A two-electron InAs quantum dot in a magnetic field

Two electrons move in a continuous plane with ħω₀ = 1 meV of parabolic confinement and a perpendicular field of 0.7 T. InAs is modelled by one band with m* = 0.023, dielectric constant 15.2 and |g*| = 15, taking 1 hartree = 27211.4 meV and μ_B = 0.057884 meV/T as exact. Is the ground state a singlet or a triplet?

Bounds on ε, on energies and on the fields at which levels change order are rounded outwards (lower ones down, upper ones up). Percentages come from the printed bounds.

In meV, ½ħω_c = 0.057884 × 0.7/0.023 = 1.76169, ħω = √(1² + 1.76169²) = 2.02572, and the effective hartree is 27211.4 × 0.023/15.2² = 2.70889. So the relative motion is p² + r²/4 + λ/r with λ = √(2.70889/2.02572) = 1.15639. If λ/r raises its lowest level of angular momentum m by ε, the energy is 2.02572(2 + m + ε) − 1.76169m, less 15 × 0.057884 × 0.7 = 0.60778 for the triplets of odd m. Only m ≥ 0 can win.

In the free state, Bazley gives ε ≥ min(λ/⟨r⟩, 2), and first order ε ≤ λ⟨r⟩/(2m + 1). The tangent 1/r ≥ 3/2a − r²/2a³ leaves an oscillator.
m | ⟨r⟩ | Bazley | a | tangent | first order
0 | √(π/2) | 0.922 | 1.7 | 1.0203 + 1(√0.5293 − 1), so 0.747 | 1.450
1 | (3/2)√(π/2) | 0.615 | 2.1 | 0.8260 + 2(√0.7503 − 1), so 0.558 | 0.725
2 | (15/8)√(π/2) | 0.492 | 2.5 | 0.6938 + 3(√0.8520 − 1), so 0.462 | 0.544
3 | (35/16)√(π/2) | 0.421 | 2.9 | 0.5981 + 4(√0.9052 − 1), so 0.403 | 0.453

Now let f be that state times n powers of r. Rayleigh–Ritz gives upper bounds, and the inner projection λ/r ≥ λ|g⟩⟨g|r|g⟩⁻¹⟨g|, on the functions g = (free Hamiltonian − energy)f, gives lower ones.
m | at λ = 0 | simple bounds | n = 8
0 | 4.051 | [5.919, 6.989] | [6.33039, 6.33040]
1 | 3.708 | [4.953, 5.177] | [5.09497, 5.09498]
2 | 4.580 | [5.576, 5.682] | [5.65167, 5.65168]
3 | 4.236 | [5.088, 5.154] | [5.13868, 5.13869]
The tangent at a = 3.2 puts m = 4 above 5.233 even with the Zeeman term, and rises by about 0.19 for each further m. So the ground state is the m = 1 triplet, with the m = 2 singlet 0.55669 to 0.55671 meV higher. Of the listed m, the simple bounds would leave m = 1 and 3 open.

The first five m have these energies at other fields, where a higher m may lie lower.
B (T) | ħω | λ | m = 0 | m = 1 | m = 2 | m = 3 | m = 4
0 | √(1 + 0²) = 1.000 | 1.646 | [3.484, 3.485] | [3.953, 3.954] | [4.745, 4.746] | [5.630, 5.631] | [6.555, 6.556]
0.175 | √(1 + 0.44042²) = 1.0927 | 1.575 | [3.752, 3.753] | [3.685, 3.686] | [4.270, 4.271] | [4.649, 4.650] | [5.375, 5.376]
0.35 | √(1 + 0.8808²) = 1.333 | 1.426 | [4.434, 4.435] | [3.924, 3.925] | [4.433, 4.434] | [4.446, 4.447] | [5.114, 5.115]
1.05 | √(1 + 2.6425²) = 2.8254 | 0.9792 | [8.427, 8.428] | [6.573, 6.574] | [7.287, 7.288] | [6.356, 6.357] | [7.321, 7.322]
1.4 | √(1 + 3.523374²) = 3.662535 | 0.8600 | [10.558, 10.559] | [8.139, 8.140] | [9.054, 9.055] | [7.745, 7.746] | [8.952, 8.953]
2.1 | √(1 + 5.285²) = 5.379 | 0.7097 | [14.794, 14.795] | [11.336, 11.337] | [12.709, 12.710] | [10.695, 10.696] | [12.432, 12.433]

These selected pairs of levels provably change order:
m | n | between (T) | width/upper end | time
0 and 1 | 2 | 0.1496 and 0.1538 | 2.7% | 0.25 s
0 and 1 | 3 | 0.15114 and 0.15121 | 0.046% | 0.24 s
0 and 1 | 4 | 0.15116 and 0.15117 | 0.0066% | 0.20 s
1 and 3 | 8 | 0.74783 and 0.74784 | 0.0013% | 0.23 s